3-state Potts model on the centred rectangular lattice, with J₁, J₂, J₃ and J₅

The infinite centred rectangular lattice consists of the integer points (x, y) with x + y even, with metric R² = x² + 2y². Each site has one of 3 colours s, and H = Σ J δ(sᵢ, sⱼ), counting each pair once, with couplings labelled by symmetry class.

class | R² | example | pairs per site
1 | 3 | (0,0) to (1,1) | 2
2 | 4 | (0,0) to (2,0) | 1
3 | 8 | (0,0) to (0,2) | 1
5 | 12 | (0,0) to (2,2) | 2

Bound the ground-state energy per site, E₀, for (J₁, J₂, J₃, J₅) = (−5, 4, 1, 2), (−10, 7, 10, 2), (−12, 11, 4, 5), (8, 6, 6, 1), (4, 1, 2, −1) and (−20, 14, 5, 5).

With spatial averages P = ⟨δ(sᵢ, sⱼ)⟩, the energy per site is E = 2J₁P₁ + J₂P₂ + J₃P₃ + 2J₅P₅. An inequality that holds in every state of a small cluster can be averaged over all the cluster's symmetry images. That makes it a linear constraint on these moments in any configuration, periodic or not. Below, a, b, c, … are the values on a cluster's sites, in order, and brackets give the classes of their pairs. Each step adds a constraint that the last optimum violates, and minimizes E again. The steps were picked from a wider search, with the final certificate known.

For (−5, 4, 1, 2), E = −10P₁ + 4P₂ + P₃ + 4P₅. Term by term, E ≥ −10 at the moments (P₁, P₂, P₃, P₅) = (1, 0, 0, 0).
On the straight row a (0,0), b (1,1), c (2,2) [ab, bc in class 1; ac in 5], weights 1, −1, 1 give ⟨Σ N²⟩ = 3 − 4P₁ + 2P₅ ≥ 1, or L₁ = 1 − 2P₁ + P₅ ≥ 0. Here N is the total weight of the sites of one colour, and 3 integers with a given sum have the least Σ N² when as equal as possible. It was −1 at the last optimum; now linear programming gives E ≥ −6 at (1, 0, 0, 1).
On the triangle a (0,0), b (1,1), c (0,2) [ab, bc in 1; ac in 3], weights 1, −1, 1 give ⟨Σ N²⟩ = 3 − 4P₁ + 2P₃ ≥ 1, or L₂ = 1 − 2P₁ + P₃ ≥ 0. It was −1; now E ≥ −5 at (1, 0, 1, 1).
On (0,0), (2,0), (1,1) [ac, bc in 1; ab in 2], weights 1, 1, −1 give ⟨Σ N²⟩ = 3 − 4P₁ + 2P₂ ≥ 1, or L₃ = 1 − 2P₁ + P₂ ≥ 0. It was −1, but (1/2, 0, 0, 0) still reaches −5.
On the rectangle a (0,0), b (2,0), c (0,2), d (2,2) [ab, cd in 2; ac, bd in 3; ad, bc in 5], unit weights give ⟨Σ N²⟩ = 4 + 4P₂ + 4P₃ + 4P₅ ≥ 4+1+1, or L₄ = −1 + 2P₂ + 2P₃ + 2P₅ ≥ 0. It was −1; now E ≥ −9/2 at (1/2, 0, 1/2, 0).
On a (0,0), b (2,0), c (−1,1), d (1,1), e (0,2), with [ab] for δ(a, b), add these lines, whose means follow the arrows:
  −([ac] + [ce]) − 2([ad] + [bd] + [de]) → −8P₁
  2([ab] + [cd]) → 4P₂
  [ae] → P₃
  2[be] → 2P₅
Over 3⁵ states the least sum is −3, so L₅ = 3 − 8P₁ + 4P₂ + P₃ + 2P₅ ≥ 0. It was −1/2; now E ≥ −4 at (1/2, 0, 1, 0).
The certificate is E + 4 = L₁ + L₅ + P₅, in which no term is negative. From above, a search of periodic cells suggests colour 1 where x ≡ 0, 1 mod 4; otherwise colour 2 (4-site cell). Per cell 4 of 8, 0 of 4, 4 of 4 and 0 of 8 pairs are alike, which matches the optimum, so E₀ = −4.
Relative to the ordering energy (a uniformly random configuration’s energy minus this one’s), −1/3 + 4 = 11/3, the gap went 164%, 55%, 27%, 27%, 14%, 0, and dropping one constraint reopens it to 27% (L₁) or 14% (L₅). For general couplings the multipliers are −J₁ − 4J₃ on L₁, J₃ on L₅, J₂ − 4J₃ on P₂ and J₁ + 2J₃ + 2J₅ on P₅. Varying J₅ alone, the proof holds for J₅ ≥ 3/2.

For (−10, 7, 10, 2), E = −20P₁ + 7P₂ + 10P₃ + 4P₅. With L₁ to L₅, E ≥ −8 at (1/2, 0, 0, 1/2).
The certificate is E + 8 = (19/3)L₂ + (7/3)L₃ + (5/3)L₄ + (1/3)L₅. Take colour 1 where x − y ≡ 0 mod 3; colour 2 for 1; otherwise colour 3 (3-site cell). Per cell 3 of 6, 0 of 3, 0 of 3 and 3 of 6 pairs are alike, which matches the optimum, so E₀ = −8.
Relative to the ordering energy, 1/3 + 8 = 25/3, dropping one constraint reopens the gap to 18% (L₂), 3.0% (L₄) or 2.0% (L₅). Dropping just L₃ costs nothing. For general couplings the multipliers are (2J₃ − J₁ − J₂ − 2J₅)/3 on L₂, (2J₁ + 5J₂ + 2J₃ − 14J₅)/3 on L₃, (J₁ + J₂ + J₃ − J₅)/3 on L₄ and (4J₅ − J₁ − J₂ − J₃)/3 on L₅. Varying J₂ alone, the proof holds for 28/5 ≤ J₂ ≤ 8.

For (−12, 11, 4, 5), E = −24P₁ + 11P₂ + 4P₃ + 10P₅. With L₁ to L₅, E ≥ −53/6 at (1/2, 1/6, 1/3, 0).
On a (−2,0), b (0,0), c (2,0), d (−1,1), e (1,1), f (0,2), add:
  −([ad] + [bd] + [be] + [ce] + [df] + [ef]) → −6P₁
  [ab] + [bc] + [de] → 3P₂
  [bf] → P₃
  [af] + [cf] → 2P₅
Over 3⁶ states the least sum is −2, so L₆ = 2 − 6P₁ + 3P₂ + P₃ + 2P₅ ≥ 0. It was −1/6; now E ≥ −33/4 at (1/2, 1/4, 1/4, 0).
The certificate is E + 33/4 = (3/2)L₁ + (1/4)L₄ + (7/2)L₆ + P₅. Take colour 1 where 5x − y ≡ 0, 2, 6, 20 mod 24; colour 2 for 4, 8, 10, 14; otherwise colour 3 (12-site cell). Per cell 12 of 24, 3 of 12, 3 of 12 and 0 of 24 pairs are alike, which matches the optimum, so E₀ = −33/4.
Relative to the ordering energy, 1/3 + 33/4 = 103/12, the gap went 6.8%, 0, and dropping one constraint reopens it to 8.7% (L₁), 0.97% (L₄) or 6.8% (L₆). The simpler choice of colour 1 where x ≡ 0, 1 mod 4; otherwise colour 2 (4-site cell) has moments (1/2, 0, 1, 0), so the certificate's nonzero term is L₄ = 1, and it lies (1/4)·1 = 1/4 above the lower bound.

For (8, 6, 6, 1), E = 16P₁ + 6P₂ + 6P₃ + 2P₅. With L₁ to L₆, E ≥ 1 at (0, 0, 0, 1/2).
On the rhombus a (1,−1), b (0,0), c (2,0), d (1,1) [ab, ac, bd, cd in 1; bc in 2; ad in 3], unit weights give ⟨Σ N²⟩ = 4 + 8P₁ + 2P₂ + 2P₃ ≥ 4+1+1, or L₇ = −1 + 4P₁ + P₂ + P₃ ≥ 0. It was −1; now E ≥ 5 at (1/8, 0, 1/2, 0).
The certificate is E − 5 = L₄ + 4L₇. Take colour 1 where 2x + y ≡ 0, 1 mod 6; colour 2 for 4, 5; otherwise colour 3 (6-site cell). Per cell 3 of 12, 0 of 6, 0 of 6 and 6 of 12 pairs are alike, and the moments are (1/4, 0, 0, 1/2), so E₀ = 5.
Relative to the ordering energy, 10 − 5 = 5, the gap went 80%, 0, and dropping one constraint reopens it to 20% (L₄) or 80% (L₇). The simpler choice of colour 1 where x ≡ 0 mod 3; colour 2 for 2; otherwise colour 3 (3-site cell) has moments (0, 0, 1, 0), so the certificate's nonzero term is L₄ = 1, and it lies 1 above the lower bound.

For (4, 1, 2, −1), E = 8P₁ + P₂ + 2P₃ − 2P₅. With L₁ to L₇, E ≥ −1 at (0, 1, 0, 1).
On (0,0), (2,0), (0,2) [ab in 2; ac in 3; bc in 5], weights 1, −1, 1 give ⟨Σ N²⟩ = 3 − 2P₂ + 2P₃ − 2P₅ ≥ 1, or L₈ = 1 − P₂ + P₃ − P₅ ≥ 0. It was −1; now E ≥ −1/2 at (0, 1/2, 1/2, 1).
The certificate is E + 1/2 = (3/2)L₇ + (1/2)L₈ + 2P₁ + (3/2)(1 − P₅). Take colour 1 at (0,0); colour 2 at (0,2); otherwise colour 3, with periods (2,2), (2,−2) (4-site cell). Per cell 0 of 8, 2 of 4, 2 of 4 and 8 of 8 pairs are alike, which matches the optimum, so E₀ = −1/2.
Relative to the ordering energy, 3 + 1/2 = 7/2, the gap went 14%, 0, and dropping one constraint reopens it to 43% (L₇) or 14% (L₈). As P₂ = 1/2 + (1/2)L₇ − (1/2)L₈ − 2P₁ + (1/2)(1 − P₅), any configuration within ε of E₀ has 1/2 − ε ≤ P₂ ≤ 1/2 + (1/3)ε.

For (−20, 14, 5, 5), E = −40P₁ + 14P₂ + 5P₃ + 10P₅. With L₁ to L₈, E ≥ −17 at (2/3, 1/3, 1/3, 1/3).
On a (−2,0), b (0,0), c (2,0), d (−3,1), e (−1,1), f (1,1), g (3,1), k (−2,2), l (0,2), m (2,2), add:
  −([ad] + [cg] + [dk] + [gm]) − 4([ae] + [be] + [bf] + [cf] + [ek] + [el] + [fl] + [fm]) → −36P₁
  2([ab] + [bc] + [de] + [ef] + [fg] + [kl] + [lm]) → 14P₂
  2[bl] + [ak] + [cm] → 4P₃
  2([al] + [bk] + [bm] + [cl]) → 8P₅
Over 3¹⁰ states the least sum is −14, so L₉ = 7 − 18P₁ + 7P₂ + 2P₃ + 4P₅ ≥ 0. It was −2/3; now E ≥ −143/9 at (5/9, 1/3, 1/9, 1/9).
On a (0,0), b (2,0), c (1,1), d (0,2) [ac, bc, cd in 1; ab in 2; ad in 3; bd in 5], weights 1, 1, −1, 1 give ⟨Σ N²⟩ = 4 − 6P₁ + 2P₂ + 2P₃ + 2P₅ ≥ 1+1, or L₁₀ = 1 − 3P₁ + P₂ + P₃ + P₅ ≥ 0. It was −1/9; now E ≥ −205/13 at (8/13, 5/13, 3/13, 3/13).
On a (−2,0), b (0,0), c (2,0), d (4,0), e (−1,1), f (1,1), g (3,1), k (−2,2), l (0,2), m (2,2), o (4,2), add:
  −2([ae] + [be] + [bf] + [cf] + [cg] + [dg] + [ek] + [el] + [fl] + [fm] + [gm] + [go]) → −24P₁
  [ab] + [bc] + [cd] + [ef] + [fg] + [kl] + [lm] + [mo] → 8P₂
  [ak] + [bl] + [cm] + [do] → 4P₃
  [al] + [bk] + [bm] + [cl] + [co] + [dm] → 6P₅
Over 3¹¹ states the least sum is −9, so L₁₁ = 9 − 24P₁ + 8P₂ + 4P₃ + 6P₅ ≥ 0. It was −5/13; now E ≥ −109/7 at (15/28, 3/14, 3/7, 1/14).
On the sites of L₁₁, add:
  −([ae] + [dg] + [ek] + [go]) − 2([be] + [cg] + [el] + [gm]) − 4([bf] + [cf] + [fl] + [fm]) → −28P₁
  2([bc] + [ef] + [fg] + [lm]) + [ab] + [cd] + [kl] + [mo] → 12P₂
  2([bl] + [cm]) → 4P₃
  2([bm] + [cl]) + [al] + [bk] + [co] + [dm] → 8P₅
Over 3¹¹ states the least sum is −10, so L₁₂ = 5 − 14P₁ + 6P₂ + 2P₃ + 4P₅ ≥ 0. It was −1/14; now E ≥ −249/16 at (9/16, 1/4, 7/16, 1/8).
The certificate is E + 249/16 = (9/8)L₁ + (5/4)L₉ + (9/16)L₁₁ + (1/8)L₁₂. Take colour 1 where x − y ≡ 0, 2 mod 8; otherwise colour 2 (4-site cell). Per cell 6 of 8, 2 of 4, 2 of 4 and 4 of 8 pairs are alike, and the moments are (3/4, 1/2, 1/2, 1/2), so −249/16 ≤ E₀ ≤ −31/2. The gap, (1/8)·(1/2) = 1/16, comes from L₁₂ = 1/2. The search did not close it.
Relative to the ordering energy, −11/3 + 31/2 = 71/6, the gap went 13%, 3.3%, 2.3%, 0.60%, 0.53%, and dropping one constraint widens it to 5.6% (L₁), 3.2% (L₉), 2.3% (L₁₁) or 0.60% (L₁₂). The simpler choice of colour 1 where x − y ≡ 0 mod 3; colour 2 for 1; otherwise colour 3 (3-site cell) has moments (1/2, 0, 0, 1/2), so the certificate's nonzero term is L₁ = 1/2, and it lies (9/8)·(1/2) = 9/16 above the lower bound.

The searches whose results were kept took 0.5 s.